Consistent marginals for the spin-(½, 1) Heisenberg chain with four-spin exchange

Each cell n ∈ ℤ has spins aₙ and bₙ of lengths ½ and 1 (ħ = 1), and

H = Σₙ [aₙ·bₙ + bₙ·aₙ₊₁ − 0.1 [(aₙ·bₙ)(aₙ₊₁·bₙ₊₁) + (bₙ·aₙ₊₁)(bₙ₊₁·aₙ₊₂)]].

Bound the ground-state energy per cell, e, by requiring a cluster's density matrix to look translation invariant.

Gaps and percentages come from the printed, rounded numbers, unless stated otherwise.

On the consecutive sites b₁, a₂, b₂, a₃, b₃ (written b₁…b₃), sharing each term equally among its copies gives

K = (1/2) (a₂·b₂ + a₃·b₃ + b₁·a₂ + b₂·a₃) − (1/10) [(a₂·b₂)(a₃·b₃) + (b₁·a₂)(b₂·a₃)],

whose translates add up to H. The lowest sectors of K begin at −1.234 for total spin 0 (4 multiplets), −1.435 for 1 (9) and −1.59418 for 2 (8). So e ≥ −1.59418 (bounds are verified and rounded outwards). Averaged over translations, the true state has the same reduced density matrix (marginal) on b₁a₂b₂ and b₂a₃b₃, and minimizing ⟨K⟩ under that condition raises the bound to −1.59190. To see what matters, each row below requires one more operator to have the same mean on all its copies in the cluster. Each was picked for its gain and simplicity, from up to 13 tried at that step.

operator | copies' means in the previous optimal density matrix | e ≥ | part of the full gain so far
aₙ·bₙ | −0.707, −0.769 | −1.59207 | 93%
{bₙ·bₙ₊₁, bₙ₊₁·aₙ₊₁} (anticommutator) | −1.416, −1.397 | −1.59192 | 99%

The multipliers of these conditions add terms that cancel between translates. Rounded, they give the certificate

K′ = 0.56 a₂·b₂ + 0.44 a₃·b₃ + 0.5 b₁·a₂ + 0.5 b₂·a₃ − 0.1 (a₂·b₂)(a₃·b₃) − 0.1 (b₁·a₂)(b₂·a₃) − 0.02 {b₁·b₂, b₂·a₂} + 0.02 {b₂·b₃, b₃·a₃}.

The lowest sectors of K′ begin at −1.287 for total spin 0, −1.443 for 1 and −1.59194 for 2. So e ≥ −1.59194. The last row's −1.59192 uses the multipliers before rounding, and the full −1.59190 uses all the conditions, in separate certificates.

On a₁…b₃, equal shares give −1.678, and equal marginals on a₁…b₂ and a₂…b₃ give −1.577.

operator | copies' means in the previous optimal density matrix | e ≥ | part of the full gain so far | lost if only this row is dropped (from unrounded values)
aₙ·bₙ | −0.97, −0.56, −0.61 | −1.594 | 83% | 73%
aₙ·bₙ₊₁ | −0.60, −0.34 | −1.585 | 92% | 16%
bₙ·bₙ₊₁ | 0.882, 0.936 | −1.578 | 99% | 6%

Rounded, the multipliers of these conditions give

K″ = 0.05 a₁·b₁ + 0.5 a₂·b₂ + 0.45 a₃·b₃ + 0.5 b₁·a₂ + 0.5 b₂·a₃ − 0.05 (a₁·b₁)(a₂·b₂) − 0.05 (a₂·b₂)(a₃·b₃) − 0.1 (b₁·a₂)(b₂·a₃) − 0.1 a₁·b₂ + 0.1 a₂·b₃ − 0.15 b₁·b₂ + 0.15 b₂·b₃.

The lowest sectors of K″ begin at −1.538 for total spin ½, −1.5791 for 3/2 and −1.565 for 5/2. So e ≥ −1.580. The last row's −1.578 uses the multipliers before rounding, and the full −1.577 uses all the conditions, in separate certificates.

Matrix-product states of bond dimension χ give e ≤ −1.555 (χ = 2), −1.56507 (χ = 4), −1.56531 (χ = 8) and −1.56532 (χ = 16 to 32). The best product state found has −1.05000, so the correlation energy is about 0.51532. The table's three lower bounds impose no condition, equal means for the terms of H, and equal marginals. The gap from the third to −1.56532 is given relative to the correlation energy.

best cluster tried of each length | states | no condition | terms of H | marginals | gap | time
b₁…b₃ | 108 | −1.59418 | −1.59201 | −1.59190 | 5.2% | 0.05 s
a₁…b₃ | 216 | −1.678 | −1.591 | −1.577 | 2.3% | 0.07 s
b₁…b₄ | 648 | −1.585 | −1.5752 | −1.5681 | 0.54% | 0.1 s
a₁…b₄ | 1296 | −1.646 | −1.5747 | −1.5680 | 0.52% | 0.2 s
b₁…b₅ | 3888 | −1.580 | −1.5706 | −1.56602 | 0.14% | 6 s

Hence −1.56602 ≤ e ≤ −1.56532. The lower bound comes from the marginals on b₁…b₅, by a separate certificate that is not printed. On b₁…b₅, operators outside H close 87% of the gap left at −1.5706.

uncertified mean | optimum on 5 spins | on 9 | trial state
aₙ·bₙ | −0.737 | −0.727 | −0.727
bₙ·aₙ₊₁ | −0.737 | −0.727 | −0.727
(aₙ·bₙ)(aₙ₊₁·bₙ₊₁) | 0.586 | 0.562 | 0.561
(bₙ·aₙ₊₁)(bₙ₊₁·aₙ₊₂) | 0.586 | 0.562 | 0.561
{bₙ·bₙ₊₁, bₙ₊₁·aₙ₊₁} | −1.405 | −1.330 | −1.326

With coefficient g on O = (aₙ·bₙ)(aₙ₊₁·bₙ₊₁) + (bₙ·aₙ₊₁)(bₙ₊₁·aₙ₊₂), equal marginals within a₁…b₄ and freshly optimized trial states with χ ≤ 16 give:

g | e ≥ | e ≤ | product state | gap | ⟨O⟩ at the optimum | in the trial state
−0.05 | −1.5118 | −1.5094 | −1.0250 | 0.50% | 1.119 | 1.113
−0.1 | −1.5680 | −1.56532 | −1.05000 | 0.52% | 1.129 | 1.122
−0.15 | −1.6246 | −1.6216 | −1.0750 | 0.55% | 1.137 | 1.130
−0.2 | −1.6816 | −1.6782 | −1.1000 | 0.59% | 1.144 | 1.137
−0.3 | −1.7967 | −1.7925 | −1.1500 | 0.65% | 1.157 | 1.148